Local energies for the spin-1/2 XXZ model on a graph of eight sites and 14 bonds

The bonds ⟨ij⟩ are 1–2, 1–3, 1–4, 2–3, 2–4, 3–5, 3–6, 4–5, 4–6, 5–7, 5–8, 6–7, 6–8, 7–8. H = Σ J [Δ SᵢᶻSⱼᶻ − SᵢˣSⱼˣ − SᵢʸSⱼʸ], in the sector whose total Sᶻ is N below its maximum. Enclose the lowest eigenvalue E₀ for
  (a) N = 4; J = 4; Δ = 0
  (b) N = 4; J = 8 on 1–2, 3–5, 3–6, 4–5, 4–6, 7–8 and 4 elsewhere; Δ = 3
  (c) N = 4; J = 4; Δ = 1

Bounds are rounded outwards (lower ones down, upper ones up). Percentages come from the rounded numbers as printed.

(a) No off-diagonal element is positive, so by Perron–Frobenius some ground state is nonnegative and has every symmetry. Up to the site permutations (1 7 2 8)(3 5 4 6), (1 2) and (3 4), and flipping all spins, the amplitudes (with their weights) are ψ₁ on ↓↓↓↓↑↑↑↑ (2), ψ₂ on ↓↓↓↑↓↑↑↑ (8), ψ₃ on ↓↓↓↑↑↑↓↑ (16), ψ₄ on ↓↓↑↑↓↓↑↑ (2), ψ₅ on ↓↓↑↑↓↑↓↑ (16), ψ₆ on ↓↓↑↑↑↑↓↓ (2), ψ₇ on ↓↑↓↓↑↑↓↑ (8), ψ₈ on ↓↑↓↑↓↑↓↑ (16). The weight w counts the configurations that share an amplitude. H is symmetric for the squared norm Σ wψ², and ⟨H⟩ = Σ wψ(Hψ)/Σ wψ². On the amplitudes, H acts as
  (Hψ)₁ = −8ψ₂
  (Hψ)₂ = −2ψ₁ − 8ψ₃ − 2ψ₄
  (Hψ)₃ = −4ψ₂ − 2ψ₃ − 4ψ₅ − 4ψ₇
  (Hψ)₄ = −8ψ₂ − 16ψ₅
  (Hψ)₅ = −4ψ₃ − 2ψ₄ − 2ψ₅ − 2ψ₆ − 8ψ₈
  (Hψ)₆ = −16ψ₅
  (Hψ)₇ = −8ψ₃ − 4ψ₇ − 8ψ₈
  (Hψ)₈ = −8ψ₅ − 4ψ₇ − 4ψ₈
The row sums are −8, −12, −14, −24, −18, −16, −20, −16, so E₀ ≥ −24 (Gershgorin).

For any positive ψ, the lowest level is a weighted average of the entry-by-entry ratios Hψ/ψ, as the overlap of ψ with that nonnegative ground state shows. So the least ratio is a lower bound (Barta), while ⟨H⟩ is an upper bound. ψ = (2, 3, 4, 6, 5, 5, 6, 5) gives Hψ = (−24, −48, −64, −104, −88, −80, −96, −84), with ratios of about −12, −16, −16, −17.33, −17.6, −16, −16, −16.8. The least gives E₀ ≥ −88/5 = −17.6, and ⟨H⟩ = (−96 − 1152 − 4096 − 1248 − 7040 − 800 − 4608 − 6720)/(8 + 72 + 256 + 72 + 400 + 50 + 288 + 400) ≤ −16.6623.

ψ = (4, 7, 9, 16, 13, 13, 13, 12) gives Hψ = (−56, −112, −150, −264, −216, −208, −220, −204), with ratios of about −14, −16, −16.67, −16.5, −16.62, −16, −16.92, −17. The least gives E₀ ≥ −17, and ⟨H⟩ = (−448 − 6272 − 21600 − 8448 − 44928 − 5408 − 22880 − 39168)/(32 + 392 + 1296 + 512 + 2704 + 338 + 1352 + 2304) ≤ −16.7023.

Hence −17 ≤ E₀ ≤ −16.7023, a gap of 1.8% of the trial energy's depth below the best unsymmetrized configuration (at 0). Numerically (uncertified) E₀ ≈ −16.7118, so the lower bound has 97% of the slack.

(b) Now
  (Hψ)₁ = 12ψ₁ − 16ψ₂
  (Hψ)₂ = −4ψ₁ + 12ψ₂ − 8ψ₃ − 4ψ₄
  (Hψ)₃ = −4ψ₂ − 4ψ₃ − 8ψ₅ − 4ψ₇
  (Hψ)₄ = −16ψ₂ − 36ψ₄ − 16ψ₅
  (Hψ)₅ = −8ψ₃ − 2ψ₄ − 16ψ₅ − 2ψ₆ − 8ψ₈
  (Hψ)₆ = −16ψ₅ + 12ψ₆
  (Hψ)₇ = −8ψ₃ − 44ψ₇ − 16ψ₈
  (Hψ)₈ = −8ψ₅ − 8ψ₇ − 20ψ₈
The row sums are −4, −4, −20, −68, −36, −4, −68, −36, so E₀ ≥ −68.

ψ = (1, 1, 1, 3, 1, 1, 6, 2) gives Hψ = (−4, −12, −40, −140, −48, −4, −304, −96), with ratios of about −4, −12, −40, −46.67, −48, −4, −50.67, −48. The least gives E₀ ≥ −152/3 ≥ −50.6667, and ⟨H⟩ = (−8 − 96 − 640 − 840 − 768 − 8 − 14592 − 3072)/(2 + 8 + 16 + 18 + 16 + 2 + 288 + 64) ≤ −48.3671.

ψ = (1, 1, 2, 4, 2, 1, 16, 5) gives Hψ = (−4, −24, −92, −192, −98, −20, −800, −244), with ratios −4, −24, −46, −48, −49, −20, −50, −48.8. The least gives E₀ ≥ −50, and ⟨H⟩ = (−8 − 192 − 2944 − 1536 − 3136 − 40 − 102400 − 19520)/(2 + 8 + 64 + 32 + 64 + 2 + 2048 + 400) ≤ −49.5328.

Hence −50 ≤ E₀ ≤ −49.5328, a gap of 3.5% of the trial energy's depth below the best unsymmetrized configuration (at −36). Numerically E₀ ≈ −49.6513, so the lower bound has 75% of the slack.

(c) Now
  (Hψ)₁ = 6ψ₁ − 8ψ₂
  (Hψ)₂ = −2ψ₁ + 2ψ₂ − 8ψ₃ − 2ψ₄
  (Hψ)₃ = −4ψ₂ − 2ψ₃ − 4ψ₅ − 4ψ₇
  (Hψ)₄ = −8ψ₂ − 10ψ₄ − 16ψ₅
  (Hψ)₅ = −4ψ₃ − 2ψ₄ − 6ψ₅ − 2ψ₆ − 8ψ₈
  (Hψ)₆ = −16ψ₅ − 2ψ₆
  (Hψ)₇ = −8ψ₃ − 10ψ₇ − 8ψ₈
  (Hψ)₈ = −8ψ₅ − 4ψ₇ − 6ψ₈
The row sums are −2, −10, −14, −34, −22, −18, −26, −18, so E₀ ≥ −34.

ψ = (1, 1, 1, 4, 2, 2, 2, 2) gives Hψ = (−2, −16, −22, −80, −44, −36, −44, −36), with ratios −2, −16, −22, −20, −22, −18, −22, −18. The least gives E₀ ≥ −22, and ⟨H⟩ = (−4 − 128 − 352 − 640 − 1408 − 144 − 704 − 1152)/(2 + 8 + 16 + 32 + 64 + 8 + 32 + 64) = −2266/113 ≤ −20.0530.

ψ = (1, 3, 4, 13, 7, 6, 8, 6) gives Hψ = (−18, −54, −80, −266, −144, −124, −160, −124), with ratios of about −18, −18, −20, −20.46, −20.57, −20.67, −20, −20.67. The least gives E₀ ≥ −62/3 ≥ −20.6667, and ⟨H⟩ = (−36 − 1296 − 5120 − 6916 − 16128 − 1488 − 10240 − 11904)/(2 + 72 + 256 + 338 + 784 + 72 + 512 + 576) ≤ −20.3399.

Hence −20.6667 ≤ E₀ ≤ −20.3399, a gap of 3.2% of the trial energy's depth below the best unsymmetrized configuration (at −10). Numerically E₀ ≈ −20.3571, so the lower bound has 95% of the slack.